Lowest level of a polyomino of 18 squares with attractive walls

A B · · · ·
· C D E F ·
· G H I J K
· L M · · ·
N O P Q R ·

In the union of these 18 unit squares, a particle has the energy ∫|∇ψ|² + ∮αψ², so that ∂ψ/∂n + αψ = 0 on the boundary. Here α = −1 on every wall. Bound the lowest eigenvalue λ, in the continuum. Also bound s = ∫ψ² over the walls with α = −1, for the normalized ground state.

Bounds are rounded outwards (lower ones down, upper ones up). Gaps and the bounds on s come from the printed numbers.

A constant ψ gives λ ≤ (−1×28)/18 = −14/9. Along a straight run of squares, the energy per unit probability is at least the lowest level of an interval with the same length and end coefficients.

direction | runs | length | α at the ends | level ≥
along x | AB, LM | 2 | −1, −1 | −1.4393
along x | CDEF | 4 | −1, −1 | −1.0665
along x | GHIJK, NOPQR | 5 | −1, −1 | −1.0257
along y | A, K, N, Q, R | 1 | −1, −1 | −2.3821
along y | BCGLO | 5 | −1, −1 | −1.0257
along y | DHMP | 4 | −1, −1 | −1.0665
along y | EI, FJ | 2 | −1, −1 | −1.4393

No square's two runs are cheaper than A's, so slicing gives λ ≥ −3.8214.

From above, try a piecewise bilinear ψ with these corner values:

 0  0  0  ·  ·  ·  ·
 0  0  0  0  0  0  ·
 ·  0  0  0  0  0  0
 ·  0  0  0  0  0  0
 1  0  0  1  6 17  ·
 1  0  1  2  6 17  ·

Summed over A to R, ∫|∇ψ|² = (0 + 0 + 0 + 0 + 0 + 0 + 0 + 0 + 0 + 0 + 0 + 0 + 4 + 6 + 4 + 12 + 124 + 726)/6 = 146 and ∫ψ² = (0 + 0 + 0 + 0 + 0 + 0 + 0 + 0 + 0 + 0 + 0 + 0 + 4 + 12 + 4 + 42 + 568 + 5124)/36 = 959/6. The integral of ψ² is 610 where α = −1. So λ ≤ −2784/959 ≤ −2.903.

Hersch's method gives each shared edge its own number p, and adds p∫ψ² over that edge to the energy on one side and −p∫ψ² on the other, which changes nothing in total. Each square then separates into intervals with these Robin coefficients at their ends (α at walls), and λ is at least the lowest square's level. The table gives each interval's two coefficients and its ground state, with rounded constants and coordinates measured within the square, and adds up the exact levels, each rounded down.

square | x ends: ground state | y ends: ground state | level ≥
A | (−1, 1.05): sinh(0.992(1−x) + 1.8) | (−1, −1): cosh(1.54y − 0.77) | −0.9846 − 2.3821 = −3.3667
B | (−1.05, −1): cosh(1.57(1−x) − 0.76) | (1.32, −1): sinh(0.953y + 0.91) | −2.4542 − 0.9085 = −3.3627
C | (−1, 1.07): sinh(0.989(1−x) + 1.6) | (−0.38, −1.32): cosh(1.54y − 0.25) | −0.9786 − 2.3664 = −3.3450
D | (−1.07, 0.61): cosh(1.14(1−x) + 0.60) | (−0.74, −1): cosh(1.43y − 0.57) | −1.2962 − 2.0553 = −3.3515
E | (−0.61, 0.29): cosh(0.744(1−x) + 0.41) | (−1.27, −1): cosh(1.68(1−y) − 0.69) | −0.5540 − 2.8127 = −3.3667
F | (−0.29, −1): cosh(1.28x − 0.23) | (−0.4, −1): cosh(1.31y − 0.31) | −1.6376 − 1.7257 = −3.3633
G | (−1, −0.45): cosh(1.33(1−x) − 0.35) | (−1.16, 0.38): cosh(1.26(1−y) + 0.31) | −1.7684 − 1.5978 = −3.3662
H | (0.45, 1.51): cos(1.23x − 0.35) | (−2.18, 0.74): cosh(2.21(1−y) + 0.35) | 1.5247 − 4.8685 = −3.3438
I | (−1.51, 0.73): cosh(1.56(1−x) + 0.51) | (−1, 1.27): sinh(0.960(1−y) + 0.99) | −2.4311 − 0.9218 = −3.3529
J | (−0.73, −1.05): cosh(1.46x − 0.55) | (−1, 0.4): cosh(1.11(1−y) + 0.38) | −2.1261 − 1.2276 = −3.3537
K | (1.05, −1): sinh(0.992x + 1.8) | (−1, −1): cosh(1.54y − 0.77) | −0.9846 − 2.3821 = −3.3667
L | (−1, −0.87): cosh(1.49(1−x) − 0.67) | (−1.08, 1.16): sinh(1.07(1−y) + 1.6) | −2.2093 − 1.1444 = −3.3537
M | (0.87, −1): cosh(1.02x + 1.3) | (−1.55, 2.18): sinh(1.52(1−y) + 0.87) | −1.0424 − 2.3232 = −3.3656
N | (−1, 1.05): sinh(0.992(1−x) + 1.8) | (−1, −1): cosh(1.54y − 0.77) | −0.9846 − 2.3821 = −3.3667
O | (−1.05, −0.95): cosh(1.55(1−x) − 0.72) | (−1, 1.08): sinh(0.988(1−y) + 1.6) | −2.3872 − 0.9756 = −3.3628
P | (0.95, −1.55): cosh(1.58x + 0.69) | (−1, 1.55): sinh(0.923(1−y) + 0.69) | −2.5060 − 0.8521 = −3.3581
Q | (1.55, −1.05): sinh(0.987x + 0.75) | (−1, −1): cosh(1.54y − 0.77) | −0.9748 − 2.3821 = −3.3569
R | (1.05, −1): sinh(0.992x + 1.8) | (−1, −1): cosh(1.54y − 0.77) | −0.9846 − 2.3821 = −3.3667

Hence λ ≥ −3.3667, set by A, E, K, N and R. Subdividing tightens this. Each row below uses the optimal p on its grid for the lower bound, and Rayleigh–Ritz with piecewise biquadratic functions for the upper one. Graded parts grow as 1:3:5:… from both ends.

parts per side | numbers p | functions | lower | upper | gap/(−upper) | time
1 | 22 | 101 | −3.3656 | −3.3579 | 0.23% | 9 ms
2 equal | 116 | 345 | −3.3628 | −3.3602 | 0.077% | 20 ms
4 graded | 520 | 1265 | −3.36146 | −3.36078 | 0.020% | 60 ms
8 graded | 2192 | 4833 | −3.36106 | −3.36089 | 0.0051% | 0.2 s
16 graded | 8992 | 18881 | −3.360949 | −3.360905 | 0.0013% | 0.9 s

If α = −1 is changed to β, the old ground state shows that the new level is at most −3.360905 + (β + 1)s.

β | lower | upper | hence
−1.5 | −6.1670 | −6.1669 | s ≤ 5.62
−1.1 | −3.8629 | −3.8628 | s ≤ 5.02
−0.9 | −2.8876 | −2.8874 | s ≥ 4.73
−0.5 | −1.2694 | −1.2692 | s ≥ 4.18

The best biquadratic trial state has s = 4.88, with 42.2% along the right of R, 29.0% along the bottom of NOPQR, 28.4% along the top of QR, 0.2% along the left of N and 0.2% along the other twelve.